Building a superpotential for a Klapisch-type model potential, one function at a time

In the continuum in three dimensions, H = −½∇² + V(r) in atomic units, with V(r) = −(1 + 10e^(−4r) + 2r e^(−2r))/r. Bound the lowest level E with ℓ = 0 and with ℓ = 1 by factorizing H. Errors are relative to the binding energy.

Bounds are rounded outwards (lower ones down, upper ones up). Errors come from the printed numbers, unless stated otherwise; those marked "under" are worst cases, rounded up.

For ℓ = 0 and any φ(r), let A = d/dr − 1/r + φ. On reduced radial functions H = ½A†A + L, where L = V + ½(φ′ + 2φ/r − φ²), so E ≥ inf L (Barta), as A†A ≥ 0. If the solution of Au = 0 has a finite norm and energy, it gives the upper bound ⟨L⟩. Maximizing inf L is a convex problem. Of 27 candidate terms, each step adds the one that does best and can be rounded and proved in interval arithmetic, with near ties going to the shorter formula. A few of the others, picked by rank, are compared with it, using unrounded and uncertified optima. The tables give each step's bounds, L at a few radii, and the time to round and prove the lower bound. Errors are measured from the middle of the node count's interval.

1. Alone, 1/(0.5 + r) leaves an error of 22%. Using e^(−2r) instead would make it 1.2 times as large, and using a constant instead would make it 4.4 times as large. With φ = 6.3/(0.5 + r), L = −1/r + 6.3/(r(0.5 + r)) − 22.995/(0.5 + r)² − 2e^(−2r) − 10e^(−4r)/r ≥ −37.8, tightest at r ≈ 0.089. Here u = r (0.5 + r)^(−6.3).
2. Adding r e^(−2r) removes 97% of the error. That gain would be 99.7% as large with a constant, 91% with e^(−5r) and under 1% with 1/r. With φ = 5.502/(0.5 + r) + 15.9r e^(−2r), L = −1/r + 5.502/(r(0.5 + r)) − 17.887002/(0.5 + r)² + 21.85e^(−2r) − 15.9r e^(−2r) − 87.4818r e^(−2r)/(0.5 + r) − 10e^(−4r)/r − 126.405r²e^(−4r) ≥ −31.27, tightest at r ≈ 0.021 and 0.15. Here u = r (0.5 + r)^(−5.502) exp(3.975e^(−2r) + 7.95r e^(−2r)).
3. Adding a constant removes 79% of the error. That gain would be 62% as large with r e^(−25r²), 41% with r e^(−5r) and under 1% with 1/r. With φ = 2.7/(0.5 + r) + 4.5r e^(−2r) + 5.6245, L = 4.6245/r − 15.817500125 + 2.7/(r(0.5 + r)) − 15.18615/(0.5 + r) − 4.995/(0.5 + r)² + 4.75e^(−2r) − 29.81025r e^(−2r) − 12.15r e^(−2r)/(0.5 + r) − 10e^(−4r)/r − 10.125r²e^(−4r) ≥ −31.094, tightest at r ≈ 0.060 and 0.24.
4. Adding r/(0.25 + r²) removes 95% of the error. That gain would be 99.9% as large with e^(−10r). With φ = 2.02/(0.5 + r) + 4.1r e^(−2r) + 6.9617 − 0.4477r/(0.25 + r²), φ′ = −8.08/(1 + 2r)² + 4.1(1 − 2r)e^(−2r) + 1.7908(1 + 2r)(2r − 1)/(1 + 4r²)² and L ≥ −31.0497, tightest at r ≈ 0.039 and 0.15.
5. Adding e^(−2r) removes 58% of the error. That gain would be 86% as large with r/√(0.0025 + r²). With φ = 0.85/(0.5 + r) + 1.2r e^(−2r) + 7.88 − 0.1725r/(0.25 + r²) + 1.42081e^(−2r), φ′ = −3.4/(1 + 2r)² + 1.2(1 − 2r)e^(−2r) + 0.69(1 + 2r)(2r − 1)/(1 + 4r²)² − 2.84162e^(−2r) and L ≥ −31.04832, tightest at r ≈ 0.040 and 0.16.

A validated node count gives −31.0473359 < E < −31.0473358.
step | lower | error | upper | error | L(0.02) | L(0.064) | L(0.13) | L(0.23) | L(0.5) | time
1 | −37.8 | 22% | −30.28 | 2.5% | 7.2 | −36.1 | −36.0 | −28.6 | −15.8 | 20 ms
2 | −31.27 | 0.72% | −31.033 | 0.046% | −31.26 | −31.19 | −31.25 | −31.05 | −26.84 | 60 ms
3 | −31.094 | 0.15% | −31.04709 | 0.00079% | −30.674 | −31.092 | −31.060 | −31.093 | −30.370 | 0.1 s
4 | −31.0497 | 0.0076% | −31.0473326 | 0.000010% | −31.0370 | −31.0478 | −31.0493 | −31.0471 | −31.0111 | 0.2 s
5 | −31.04832 | 0.0032% | −31.04733568 | under 8×10⁻⁷% | −31.04186 | −31.04747 | −31.04809 | −31.04715 | −31.04183 | 0.3 s

Refitting without one term multiplies the final unrounded error by 27 (1/(0.5 + r)), 14 (r e^(−2r)), 13 (a constant), 9.0 (r/(0.25 + r²)) and 2.4 (e^(−2r)). At step 5 the dual optimum (uncertified), the lowest-energy distribution that these terms can't rule out, puts probabilities 0.2635, 0.6534 and 0.0831 at r ≈ 0.0439, 0.159 and 0.388. Its ⟨r⟩ ≈ 0.148 and ⟨V⟩ ≈ −84.4 compare with the true 0.148 and −84.4.

For ℓ = 1, L = V + ½(φ′ + 4φ/r − φ²).

1. Alone, 1/√r leaves an error of 85%. Using e^(−r) instead would make it 2.5 times as large, and using 1/(1 + r) instead would make it 3.8 times as large. With φ = 1.95/√r, L = 3.4125/r^(3/2) − 2.90125/r − 2e^(−2r) − 10e^(−4r)/r ≥ −0.316, tightest at r ≈ 2.9. Here u = r² exp(−3.9√r).
2. Adding e^(−0.2r) removes 69% of the error. That gain would be 93% as large with r/(4 + r²). With φ = 2.76/√r − 1.22e^(−0.2r), L = 4.83/r^(3/2) − 4.8088/r − 2.44e^(−0.2r)/r + 3.3672e^(−0.2r)/√r + 0.122e^(−0.2r) − 0.7442e^(−0.4r) − 2e^(−2r) − 10e^(−4r)/r ≥ −0.216, tightest at r ≈ 2.7. Here u = r² exp(−5.52√r − 6.1e^(−0.2r)).
3. Adding r/(4 + r²) removes 20% of the error. That gain would be 87% as large with r/√(1 + r²). With φ = 2.8/√r − 1.23e^(−0.2r) − 0.3r/(4 + r²), L = 4.9/r^(3/2) − 4.92/r − 2.46e^(−0.2r)/r + 3.444e^(−0.2r)/√r + 0.123e^(−0.2r) − 0.75645e^(−0.4r) − 0.75/(4 + r²) + 0.84√r/(4 + r²) − 0.369r e^(−0.2r)/(4 + r²) + 0.255r²/(4 + r²)² − 2e^(−2r) − 10e^(−4r)/r ≥ −0.207, tightest at r ≈ 2.1 and 10.

A validated node count gives −0.1705 < E < −0.1704.
step | lower | error | upper | error | L(0.4) | L(1.5) | L(2.9) | L(5) | L(9) | time
1 | −0.316 | 85% | −0.090 | 47% | 0.290 | −0.193 | −0.316 | −0.275 | −0.196 | 30 ms
2 | −0.216 | 27% | −0.145 | 15% | −0.114 | −0.179 | −0.215 | −0.211 | −0.215 | 70 ms
3 | −0.207 | 21% | −0.153 | 10% | −0.142 | −0.191 | −0.201 | −0.194 | −0.204 | 0.1 s

At step 3 the dual optimum (uncertified), the lowest-energy distribution that these terms can't rule out, puts probabilities 0.049, 0.882 and 0.069 at r ≈ 0.338, 1.96 and 10.5. Its ⟨r⟩ ≈ 2.47 and ⟨V⟩ ≈ −1.06 compare with the true 3.22 and −0.670.

These factorizations alone put the excitation energy between 30.840 and 30.896.